An angle-dependent inverse-square term in three dimensions

(a) In polar coordinates in three dimensions, let K = −∇² + 4r² + V(θ)/r² with V = 2 − (1/4) cos θ − cos²θ + (1/4) cos³θ (ħ²/2m = 1). Decide whether K is bounded below, and if so enclose its lowest energy E₀.
(b) As in (a), with V = 2 − (1/2) cos θ − cos²θ + (1/4) cos³θ.
(c) As in (a), with V = 4 − 4 cos θ − cos²θ + (1/4) cos³θ.

Bounds are rounded outwards (lower ones down, upper ones up). Gaps and percentages come from the rounded numbers as printed.

(a) Let Λ be the lowest level of the angular operator H = L² + V. The radial problem has Λ/r², so by Hardy's inequality K is bounded below if Λ > −1/4, and not if Λ < −1/4. The ground state of H has no node, so work among functions of θ alone. The angular Laplacian is Δψ = ψ″ + ψ′ cot θ, with weight sin θ. With c = cos θ ∈ [−1, 1], V = c³/4 − c² − c/4 + 2.

For real W(θ), integrating ‖ψ′ + Wψ‖² by parts gives H = A†A + U, with A = d/dθ + W and U = V + div W − W², where div W = W′ + W cot θ. As A†A ≥ 0, Λ ≥ inf U, and a number lies under U if the difference can be written with no negative term. With W = (bc² + ac) sin θ, U = b²c⁶ + 2abc⁵ + (a² − b²)c⁴ + (−2ab + 4b + 1/4)c³ + (−a² + 3a − 1)c² − (2b + 1/4)c + 2 − a, and inf U is largest near a = 0.409 and b = −0.115. For W = (2c/5 − c²/10) sin θ,
  div W = −2c³/5 + 6c²/5 + c/5 − 2/5 and W² = −c⁶/100 + 2c⁵/25 − 3c⁴/20 − 2c³/25 + 4c²/25
  U = c⁶/100 − 2c⁵/25 + 3c⁴/20 − 7c³/100 + c²/25 − c/20 + 8/5
  U − 633/400 = (c − 1/2)²[(5/304)(c + 19/25)² + c²(1 − c)(3/50 − c/100) + c²/950] + (289/8000)(c − 11/17)² ≥ 0
so Λ ≥ 633/400 = 1.5825.

Take ψ = 1 + c/10 + c²/6, so that ψ′ = (−c/3 − 1/10) sin θ. Averaging over the normalized measure, ⟨cⁿ⁺²⟩/⟨cⁿ⟩ = (n + 1)/(n + 3) and odd moments vanish, so ⟨c²⟩ = 1/3, ⟨c⁴⟩ = 1/5 and ⟨c⁶⟩ = 1/7. Then
  norm = ⟨c⁴/36 + c³/30 + 103c²/300 + c/5 + 1⟩ = 1/180 + 103/900 + 1 = 28/25
  kinetic = ⟨−c⁴/9 − c³/15 + 91c²/900 + c/15 + 1/100⟩ = −1/45 + 91/2700 + 1/100 = 29/1350
  potential = ⟨c⁷/144 − 7c⁶/360 + 41c⁵/900 − 443c⁴/1800 + 37c³/1200 − 109c²/300 + 3c/20 + 2⟩ = −1/360 − 443/9000 − 109/900 + 2 = 8221/4500
and Λ ≤ (29/1350 + 8221/4500)/(28/25) = 24953/15120 < 1.6504.

So K is bounded below. Its Friedrichs extension has E₀ = 4(1 + √(Λ + 1/4)), which increases with Λ: E₀ ≥ 4(1 + √(733/400)) = 4 + √733/5 > 9.4147 and E₀ ≤ 4(1 + √(28733/15120)) = 4 + √3016965/315 < 9.5141.

So 9.4147 ≤ E₀ ≤ 9.5141, a gap of 1.0% of E₀ itself. Numerically (uncertified) E₀ ≈ 9.51271. On the same scale the lower bound misses it by 1.0%, and the upper by 0.015%.

(b) With c = cos θ ∈ [−1, 1], V = c³/4 − c² − c/2 + 2.

With W = (bc + a) sin θ, U = b²c⁴ + (2ab + 1/4)c³ + (a² − b² + 3b − 1)c² + (−2ab + 2a − 1/2)c − a² − b + 2, and inf U is largest near a = 0.183 and b = 0.329. For W = (c/3 + 1/6) sin θ,
  div W = c² + c/3 − 1/3 and W² = −c⁴/9 − c³/9 + c²/12 + c/9 + 1/36
  U = c⁴/9 + 13c³/36 − c²/12 − 5c/18 + 59/36
  U − 109/72 = c⁴/9 + 13c³/36 − c²/12 − 5c/18 + 1/8 = (c − 1/2)²(c + 1)(c/9 + 13/36) + (5/144)(1 − c) ≥ 0
so Λ ≥ 109/72 > 1.513.

Take ψ = 1 + c/4 + c²/4, so that ψ′ = (−c/2 − 1/4) sin θ. Averaging over the normalized measure, ⟨cⁿ⁺²⟩/⟨cⁿ⟩ = (n + 1)/(n + 3) and odd moments vanish, so ⟨c²⟩ = 1/3, ⟨c⁴⟩ = 1/5 and ⟨c⁶⟩ = 1/7. Then
  norm = ⟨c⁴/16 + c³/8 + 9c²/16 + c/2 + 1⟩ = 1/80 + 3/16 + 1 = 6/5
  kinetic = ⟨−c⁴/4 − c³/4 + 3c²/16 + c/4 + 1/16⟩ = −1/20 + 1/16 + 1/16 = 3/40
  potential = ⟨c⁷/64 − c⁶/32 − c⁵/64 − 3c⁴/8 − 9c³/32 − c²/8 + c/2 + 2⟩ = −1/224 − 3/40 − 1/24 + 2 = 6313/3360
and Λ ≤ (3/40 + 6313/3360)/(6/5) = 6565/4032 < 1.629.

So K is bounded below. Its Friedrichs extension has E₀ = 4(1 + √(Λ + 1/4)), which increases with Λ: E₀ ≥ 4(1 + √(127/72)) = 4 + √254/3 > 9.312 and E₀ ≤ 4(1 + √(7573/4032)) = 4 + √53011/42 < 9.482.

So 9.312 ≤ E₀ ≤ 9.482, a gap of 1.8% of E₀ itself. Numerically (uncertified) E₀ ≈ 9.4796. On the same scale the lower bound misses it by 1.8%, and the upper by 0.025%.

(c) With c = cos θ ∈ [−1, 1], V = c³/4 − c² − 4c + 4.

With W = a sin θ, U = c³/4 + (a² − 1)c² + (2a − 4)c + 4 − a², and inf U is largest near a = 1.32. For W = (4/3) sin θ,
  div W = 8c/3 and W² = 16/9 − 16c²/9
  U = c³/4 + 7c²/9 − 4c/3 + 20/9
  U − 7/4 = c³/4 + 7c²/9 − 4c/3 + 17/36 = (c − 2/3)²(c/4 + 1) + (1/9)(c − 1/2)² ≥ 0
so Λ ≥ 7/4 = 1.75.

Take ψ = 1 + 5c/3 + c², so that ψ′ = (−2c − 5/3) sin θ. Averaging over the normalized measure, ⟨cⁿ⁺²⟩/⟨cⁿ⟩ = (n + 1)/(n + 3) and odd moments vanish, so ⟨c²⟩ = 1/3, ⟨c⁴⟩ = 1/5 and ⟨c⁶⟩ = 1/7. Then
  norm = ⟨c⁴ + 10c³/3 + 43c²/9 + 10c/3 + 1⟩ = 1/5 + 43/27 + 1 = 377/135
  kinetic = ⟨−4c⁴ − 20c³/3 + 11c²/9 + 20c/3 + 25/9⟩ = −4/5 + 11/27 + 25/9 = 322/135
  potential = ⟨c⁷/4 − c⁶/6 − 221c⁵/36 − 239c⁴/18 − 319c³/36 + 43c²/9 + 28c/3 + 4⟩ = −1/42 − 239/90 + 43/27 + 4 = 2753/945
and Λ ≤ (322/135 + 2753/945)/(377/135) = 5007/2639 < 1.898.

So K is bounded below. Its Friedrichs extension has E₀ = 4(1 + √(Λ + 1/4)), which increases with Λ: E₀ ≥ 4(1 + √2) = 4 + 4√2 > 9.656 and E₀ ≤ 4(1 + √(22667/10556)) < 9.862.

So 9.656 ≤ E₀ ≤ 9.862, a gap of 2.1% of E₀ itself. Numerically (uncertified) E₀ ≈ 9.8313. On the same scale the lower bound misses it by 1.8%, and the upper by 0.31%.